Lower bounds from smaller clusters, for t d p̄ K⁻ K⁻

Five point charges move in continuous three-dimensional space, with H = Σ pᵢ²/2mᵢ + Σᵢ<ⱼ qᵢqⱼ/rᵢⱼ and ħ = 1. Particles 1 to 5 are t, d, p̄, K⁻, K⁻, with charges +1, +1, −1, −1, −1 and masses 26.58, 17.75, 8.88, 4.672, 4.672 in muon masses, so that energies are in muonic hartree. Only Coulomb forces act, and nothing decays. E is the bottom of the spectrum, at zero total momentum, with identical particles symmetric in space. Labels such as 13 name groups of particles. Bound E by splitting H.

Bounds are rounded outwards (lower ones down, upper ones up). Gaps, and percentages of them, come from the printed numbers.

If H is split into pieces, E is at least the sum of their ground energies. An attraction −g/r with kinetic energy νk²/2, where the momentum k is conjugate to the separation, has the ground energy −g²/(2ν). An isolated pair has ν = 1/mᵢ + 1/mⱼ:
attracting pairs | g | ν | energy alone
13 | 1 | 1/26.58 + 1/8.88 | −3.328
14, 15 | 1 | 1/26.58 + 1/4.672 | −1.987
23 | 1 | 1/17.75 + 1/8.88 | −2.959
24, 25 | 1 | 1/17.75 + 1/4.672 | −1.849

Drop the repulsions (12, 34, 35, 45) and divide each particle's kinetic energy equally among its attractions. Rounded down, the pairs get ν₁₃ = 0.06884; ν₁₄ = ν₁₅ = 0.1195; ν₂₃ = 0.07508; ν₂₄ = ν₂₅ = 0.1257, so E ≥ −½[1/0.06884 + 2 × 1/0.1195 + 1/0.07508 + 2 × 1/0.1257] ≥ −30.247. Better, particle 1 gives all to 13; 2 gives all to 23; 3 gives 0.58 to 13 and 0.42 to 23; 4 gives 0.5 to 14 and 0.5 to 24; 5 gives 0.5 to 15 and 0.5 to 25. Then ν₁₃ = 0.1029; ν₁₄ = ν₁₅ = ν₂₄ = ν₂₅ = 0.1070; ν₂₃ = 0.1036, and E ≥ −½[1/0.1029 + 4 × 1/0.1070 + 1/0.1036] ≥ −28.377.

At zero total momentum p₁ can be eliminated, and any combination Σcₙpₙ with cⱼ − cᵢ = 1 (and c₁ = 0) is conjugate to the separation of i and j. A semidefinite program picks
k₁₃ = 0.439p₂ + p₃ + 0.27p₄ + 0.27p₅, ν₁₃ = 0.112
k₁₄ = 0.241p₂ + 0.144p₃ + p₄ + 0.15p₅, ν₁₄ = 0.1536
k₁₅ = 0.241p₂ + 0.144p₃ + 0.15p₄ + p₅, ν₁₅ = 0.1536
k₂₃ = −0.502p₂ + 0.498p₃ − 0.162p₄ − 0.162p₅, ν₂₃ = 0.1189
k₂₄ = −0.279p₂ − 0.085p₃ + 0.721p₄ − 0.087p₅, ν₂₄ = 0.1576
k₂₅ = −0.279p₂ − 0.085p₃ − 0.087p₄ + 0.721p₅, ν₂₅ = 0.1576
To three decimals, Σνk² is 0.094p₂² + 0.15p₃² + 0.251p₄² + 0.251p₅² + 0.075p₂·p₃ + 0.075p₂·p₄ + 0.075p₂·p₅ + 0.075p₃·p₄ + 0.075p₃·p₅ + 0.075p₄·p₅, and twice the kinetic energy is 0.094p₂² + 0.15p₃² + 0.252p₄² + 0.252p₅² + 0.075p₂·p₃ + 0.075p₂·p₄ + 0.075p₂·p₅ + 0.075p₃·p₄ + 0.075p₃·p₅ + 0.075p₄·p₅. Unrounded, the latter minus the former is positive semidefinite. So E ≥ −½[1/0.112 + 2 × 1/0.1536 + 1/0.1189 + 2 × 1/0.1576] ≥ −21.526.

A triple can also keep part of a repulsion. Each takes a positive part of the kinetic form, which fixes its three ν (rounded here, with their shares of the isolated values; the rest of each is spent in triples that lack that pair). Its energy is at least inf (hφ)/φ for its Hamiltonian h and any φ > 0 (Barta). Here log φ is a polynomial of 255 terms in compactified distances, and Bernstein expansions verify the infimum. With optimized shares:
134 (and likewise 135): potential −0.325/r₁₃ − 0.47/r₁₄ + 0.51/r₃₄, with ν₁₃ = 0.04061 (27%), ν₁₄ = 0.08493 (34%), ν₃₄ = 0.00808 (2.5%). Its pair 13 alone would have −1.300, and the triple is above −1.3052.
145: potential −0.3/r₁₄ − 0.3/r₁₅ + 0.49/r₄₅, with ν₁₄ = 0.05423 (22%), ν₁₅ = 0.05423 (22%), ν₄₅ < 0.00001. Its pair 14 alone would have −0.8298, and the triple is above −0.8311.
234 (and likewise 235): potential −0.315/r₂₃ − 0.44/r₂₄ + 0.49/r₃₄, with ν₂₃ = 0.04377 (26%), ν₂₄ = 0.08539 (32%), ν₃₄ = 0.00689 (2.1%). Its pair 23 alone would have −1.133, and the triple is above −1.1367.
245: potential −0.33/r₂₄ − 0.33/r₂₅ + 0.51/r₄₅, with ν₂₄ = 0.06223 (23%), ν₂₅ = 0.06223 (23%), ν₄₅ < 0.00001. Its pair 24 alone would have −0.8750, and the triple is above −0.8761.
123: potential −0.35/r₁₃ − 0.37/r₂₃ + 0.44/r₁₂, with ν₁₃ = 0.05509 (37%), ν₂₃ = 0.06156 (36%), ν₁₂ = 0.00027 (0.29%). Its pair 23 alone would have −1.112, and the triple is above −1.1211.
124 (and likewise 125): potential −0.23/r₁₄ − 0.23/r₂₄ + 0.28/r₁₂, with ν₁₄ = 0.05606 (22%), ν₂₄ = 0.05659 (21%), ν₁₂ < 0.00001. Its pair 14 alone would have −0.4718, and the triple is above −0.4774.
So E ≥ −2 × 1.3052 − 0.8311 − 2 × 1.1367 − 0.8761 − 1.1211 − 2 × 0.4774 ≥ −8.667.

From above, 300 correlated Gaussians give E ≤ −5.476, in ball arithmetic. Relative to that energy:
pieces | E ≥ | gap | seconds
pairs, equal shares | −30.247 | 452% | –
pairs, tuned shares | −28.377 | 418% | –
pairs, mixed momenta | −21.526 | 293% | 0.06
triples | −8.667 | 58% | 170
Thus −8.667 ≤ E ≤ −5.476, from the row for triples. Triples close 80% of the gap that pairs leave.

The rest is uncertified. The triples' own trial energies add up to −8.628, so up to about 1.2% of their gap comes from bounding them, and the rest from the splitting. With the repulsions dropped, the best triples would give about −20.7. In the Gaussian state the repulsion is 2.50 (12), 3.60 (34, 35) and 1.32 (45), or 46% of the pairs' gap of 16.050. Each triple's mean in that state exceeds its bound. The last column is the loss, relative to |E|, of the best splitting without that triple and its copies.
triple | mean | excess, over all copies | loss without it
134 (×2) | −0.9690 | 0.6724 | 22%
145 | −0.3450 | 0.4861 | 5.7%
234 (×2) | −0.7350 | 0.8034 | 20%
245 | −0.4574 | 0.4187 | 6.0%
123 | −0.9914 | 0.1297 | 16%
124 (×2) | −0.1372 | 0.6804 | 15%

The relaxations' optimal ⟨1/r⟩, beside the Gaussian state's:
pairs | coupling | pairs' optimum | triples' optimum | Gaussians
12 | +1 | dropped | 1.1 | 2.50
13 | −1 | 8.93 | 4.0 | 5.22
14, 15 | −1 | 6.51 | 2.8 | 2.26
23 | −1 | 8.41 | 3.5 | 3.76
24, 25 | −1 | 6.35 | 2.7 | 2.44
34, 35 | +1 | dropped | under 0.03 | 1.80
45 | +1 | dropped | under 0.03 | 1.32